The curvature of the energy in N for the spin-1/2 XXZ model on a graph of five sites and seven bonds

The bonds ⟨ij⟩ are 1–2, 1–3, 1–4, 2–5, 3–4, 3–5, 4–5. H = Σ J [Δ SᵢᶻSⱼᶻ − SᵢˣSⱼˣ − SᵢʸSⱼʸ], in the sector whose total Sᶻ is N below its maximum. With E(N) the lowest eigenvalue, is G = E(N + 1) + E(N − 1) − 2E(N) positive?
  N = 2; J = 4; Δ = 2

Bounds are rounded outwards (lower ones down, upper ones up). Percentages come from the rounded numbers as printed.

Take N = 1. No off-diagonal element is positive, so by Perron–Frobenius some ground state is nonnegative and has every symmetry. Up to the site permutations (1 5) and (3 4), the amplitudes (with their weights) are ψ₁ on ↓↑↑↑↑ (2), ψ₂ on ↑↓↑↑↑ (1), ψ₃ on ↑↑↓↑↑ (2). The weight w counts the configurations that share an amplitude. H is symmetric for the squared norm Σ wψ², and ⟨H⟩ = Σ wψ(Hψ)/Σ wψ². On the amplitudes, H acts as
  (Hψ)₁ = 2ψ₁ − 2ψ₂ − 4ψ₃
  (Hψ)₂ = −4ψ₁ + 6ψ₂
  (Hψ)₃ = −4ψ₁
For any positive ψ, the lowest level is a weighted average of the entry-by-entry ratios Hψ/ψ, as the overlap of ψ with that nonnegative ground state shows. So the least ratio is a lower bound (Barta), while ⟨H⟩ is an upper bound. ψ = (26, 11, 30) gives Hψ = (−90, −38, −104), with ratios of about −3.46, −3.45, −3.47. The least gives E(1) ≥ −52/15 ≥ −3.4667, and ⟨H⟩ = (−4680 − 418 − 6240)/(1352 + 121 + 1800) ≤ −3.4641.

Take N = 2. The amplitudes (with their weights) are ψ₁ on ↓↓↑↑↑ (2), ψ₂ on ↓↑↓↑↑ (4), ψ₃ on ↓↑↑↑↓ (1), ψ₄ on ↑↓↓↑↑ (2), ψ₅ on ↑↑↓↓↑ (1). Now
  (Hψ)₁ = 2ψ₁ − 2ψ₃ − 4ψ₄
  (Hψ)₂ = −4ψ₂ − 2ψ₃ − 2ψ₄ − 2ψ₅
  (Hψ)₃ = −4ψ₁ − 8ψ₂ − 10ψ₃
  (Hψ)₄ = −4ψ₁ − 4ψ₂ − 8ψ₄
  (Hψ)₅ = −8ψ₂ − 2ψ₅
ψ = (9, 13, 38, 16, 9) gives Hψ = (−122, −178, −520, −216, −122), with ratios of about −13.56, −13.69, −13.68, −13.5, −13.56. The least gives E(2) ≥ −178/13 ≥ −13.6924, and ⟨H⟩ = (−2196 − 9256 − 19760 − 6912 − 1098)/(162 + 676 + 1444 + 512 + 81) ≤ −13.6424.

Take N = 3. The amplitudes (with their weights) are ψ₁ on ↓↓↓↑↑ (4), ψ₂ on ↓↓↑↑↓ (1), ψ₃ on ↓↑↓↓↑ (2), ψ₄ on ↓↑↓↑↓ (2), ψ₅ on ↑↓↓↓↑ (1). Now
  (Hψ)₁ = −4ψ₁ − 2ψ₂ − 2ψ₄ − 2ψ₅
  (Hψ)₂ = −8ψ₁ − 2ψ₂
  (Hψ)₃ = 2ψ₃ − 4ψ₄ − 2ψ₅
  (Hψ)₄ = −4ψ₁ − 4ψ₃ − 8ψ₄
  (Hψ)₅ = −8ψ₁ − 4ψ₃ − 10ψ₅
ψ = (13, 9, 9, 16, 38) gives Hψ = (−178, −122, −122, −216, −520), with ratios of about −13.69, −13.56, −13.56, −13.5, −13.68. The least gives E(3) ≥ −178/13 ≥ −13.6924, and ⟨H⟩ = (−9256 − 1098 − 2196 − 6912 − 19760)/(676 + 81 + 162 + 512 + 1444) ≤ −13.6424.

Hence G ≥ −13.6924 − 3.4667 − 2·(−13.6424) = 10.1257 and G ≤ −13.6424 − 3.4641 − 2·(−13.6924) = 10.2783, a range of 1.5% of the uncertified numerical value 10.179. So G > 0, and at any chemical potential μ strictly between −10.1757 and −0.05, E − μN is lower at N = 2 than at 1 or 3.